The low levels of LiHe₄H₆¹⁶⁺ as a centred tetrahedron with a larger concentric octahedron

Nucleus 1 (charge 3) is at the origin; nuclei 2–5 (charge 2) are 0.8 from the origin along (1,1,1), (1,−1,−1), (−1,1,−1) and (−1,−1,1); nuclei 6–11 (charge 1) are 1.2 from the origin along ±x, ±y and ±z. They are held fixed. An electron in ℝ³, at distances r₁, …, r₁₁ from them, has H = −½Δ − 3/r₁ − 2/r₂ − 2/r₃ − 2/r₄ − 2/r₅ − 1/r₆ − … − 1/r₁₁ in atomic units. Which levels lie below −10.125, and in what order?

Bounds are rounded outwards (lower ones down, upper ones up). Gaps come from the printed bounds.

The point group Td makes the sites within {2–5} and {6–11} equivalent. Its 5 symmetry sectors are named here by a function that belongs to each, about the centroid, (s) being the invariant one; (x²−y²) is 2-fold, and (x,y,z) and (z(x²−y²)) are 3-fold. The second level of (s) is called 2(s). One s orbital on each of the 11 sites spans 3×(s), 2×(x,y,z) and (x²−y²), and the 33 p orbitals span 2×(s), 6×(x,y,z), 2×(x²−y²) and 3×(z(x²−y²)).

The table gives the distances Rᵢⱼ and, from their unrounded values, the potential of the other charges Zⱼ and ⟨H⟩ (rounded up) in each nucleus's own 1s orbital.
site | to 1 | to 2–5 | to 6–11 | Σ Zⱼ/Rᵢⱼ | 1s energy
1 | – | 0.8 (×4) | 1.2 (×6) | 15.0 | −19.2
2 | 0.8 | 1.31 (×3) | 0.986 (×3), 1.79 (×3) | 13.1 | −14.3
6 | 1.2 | 0.986 (×2), 1.79 (×2) | 1.70 (×4), 2.4 | 11.6 | −10.0

By Birman–Schwinger, the levels below −(4.5)²/2 are as many as the eigenvalues above 4.5 of Σ ZᵢPᵢₙ/n, where Zᵢ is site i's charge and Pᵢₙ projects on its shell n of Sturmians (hydrogen orbitals with exponent 4.5) in the inner product of −½Δ + 10.125. Past shell N, replacing 1/n by 0 can only lower that count, and by 1/(N+1) only raise it. The larger count is finite once 17/(N+1) < 4.5, from N = 3 on. Interval arithmetic gives these numbers of levels in each sector, and of states in all:
N | (s) | (x,y,z) | (x²−y²) | others | states | time
2 | ≥1 | ≥0 | ≥0 | ≥0 | ≥1 | 10 ms
3 | 1–7 | 0–8 | 0–4 | 0–2 | 1–45 | 20 ms
4 | 1–3 | 1–3 | 0–1 | 0 | 4–14 | 40 ms
6 | 2 | 1–2 | 0–1 | 0 | 5–10 | 90 ms
8 | 2 | 2 | 1 | 0 | 10 | 0.2 s
So exactly 10 states, not counting spin, lie below −10.125.

Moving the exponent from 4.5 until a count changes encloses each level E.
level | N=4 (0.2 s) | N=8 (0.3 s) | N=12 (2.3 s) | functions | last gap/(−E)
1(s) | [−20.4, −16.6] | [−19.49, −19.27] | [−19.428, −19.362] | 403 | 0.3%
2(s) | [−14.6, −8.6] | [−12.76, −12.39] | [−12.671, −12.579] | 403 | 0.7%
1(x,y,z) | [−15.3, −11.2] | [−14.42, −14.28] | [−14.384, −14.351] | 989 | 0.2%
2(x,y,z) | [−12, −7] | [−10.80, −10.63] | [−10.765, −10.734] | 989 | 0.3%
1(x²−y²) | [−11.6, −7.2] | [−10.717, −10.642] | [−10.705, −10.693] | 595 | 0.1%
Of 8 pairs of levels in different sectors, these columns order 3, 7 and 8. N = 12 proves 1(s) < 1(x,y,z) < 2(s) < 2(x,y,z) < 1(x²−y²).

The first excitation, to 1(x,y,z), costs between 4.97 and 5.08.

With all lengths times 2, N = 12 gives 1(s) in [−12.14, −11.82], 1(x,y,z) in [−8.832, −8.732], 2(s) in [−8.70, −8.48], 2(x,y,z) in [−7.378, −7.285] and 1(x²−y²) in [−6.859, −6.844]. So these levels have the same order at both sizes.